Temple and Schur bounds for V₄ as a cubane

All 4 sites are V⁴⁺ (s = 1/2). H = Σ J Sᵢ·Sⱼ over 6 bonds (model values, cm⁻¹):
J = 130 on 2–4
J = 120 on 3–4
J = 100 on 1–2, 1–3, 1–4, 2–3
Bound E(S), the lowest energy of total spin S, and find the ground state's spin.

Bounds are rounded outwards (lower ones down, upper ones up), and the terms of Schur's sum are rounded up. Errors and differences come from the printed numbers.

With S(…) summing spins, H is H₀ = 100 S₂·S₃ + 120 S(2,3)·S₄ + 100 S₁·S(2,3,4) plus V = 10 S₂·S₄. If S(2,3) and S(2,3,4) have spins a and b, H₀ has Kambe's levels ε = −10 a(a+1) + 10 b(b+1) + 50 S(S+1) − 157.5. Also 10 S₂·S₄ ≥ −10×(1/2)×(1/2 + 1) = −7.5.

By Weyl, a sector's nth level is at least its nth ε − 7.5; ρ is this bound for n = 2. Its first Kambe state has ⟨H⟩ = η ≥ E, where each bond of V adds J × projection factors × the dot product of the groups it joins. V's squared elements w to other states follow from 6j symbols, and only nonzero ones are listed. Temple gives E ≥ η − Σw/(ρ − η) if η < ρ. The Schur complement gives E ≥ L if L < ρ and Σ w/(ε − 7.5 − L) ≤ η − L.

S = 1, 3 multiplets: (a, b) = (1, 1/2) at ε = −70, (0, 1/2) at −50, (1, 3/2) at −40.
  η = −70 + 10×(1/2)×(−1) = −75, and ρ = −57.5.
  To (0, 1/2) at −50: w = 10²×3/16 = 18.75
  Temple: E ≥ −75 − 18.75/17.5 ≥ −76.072.
  Schur: L = −76.013 works, as 18.75/18.513 ≤ 1.0129 ≤ 1.013.

S = 0, 2 multiplets: (a, b) = (1, 1/2) at ε = −170, (0, 1/2) at −150.
  η = −170 + 10×(1/2)×(−1) = −175, and ρ = −157.5.
  To (0, 1/2) at −150: w = 10²×3/16 = 18.75
  Temple: E ≥ −175 − 18.75/17.5 ≥ −176.072.
  Schur: L = −176.013 works, as 18.75/18.513 ≤ 1.0129 ≤ 1.013.

Diagonalization certifies −75.72876 ≤ E(1) ≤ −75.72875. Errors from that upper end, relative to η − E ≈ −75 + 75.72875 = 0.72875, with Schur and Ritz keeping the lowest Kambe states exactly:
  Weyl: ≥ −77.5 (243%)
  Temple: ≥ −76.072 (47%)
  1 state: ≥ −76.013 (39%), ≤ −75 (100%)
  2 states: ≥ −75.72876 (<0.01%), ≤ −75.72875 (<0.01%)
Second-order perturbation theory, −75 − 18.75/20 ≈ −75.938, is too low by 29% of η − E.

For other spins Weyl gives E(2) ≥ 152.5 from (1, 3/2). So S = 0 is lowest, by between −75.72876 + 175 = 99.27124 and −75.72875 + 176.013 = 100.28425 cm⁻¹.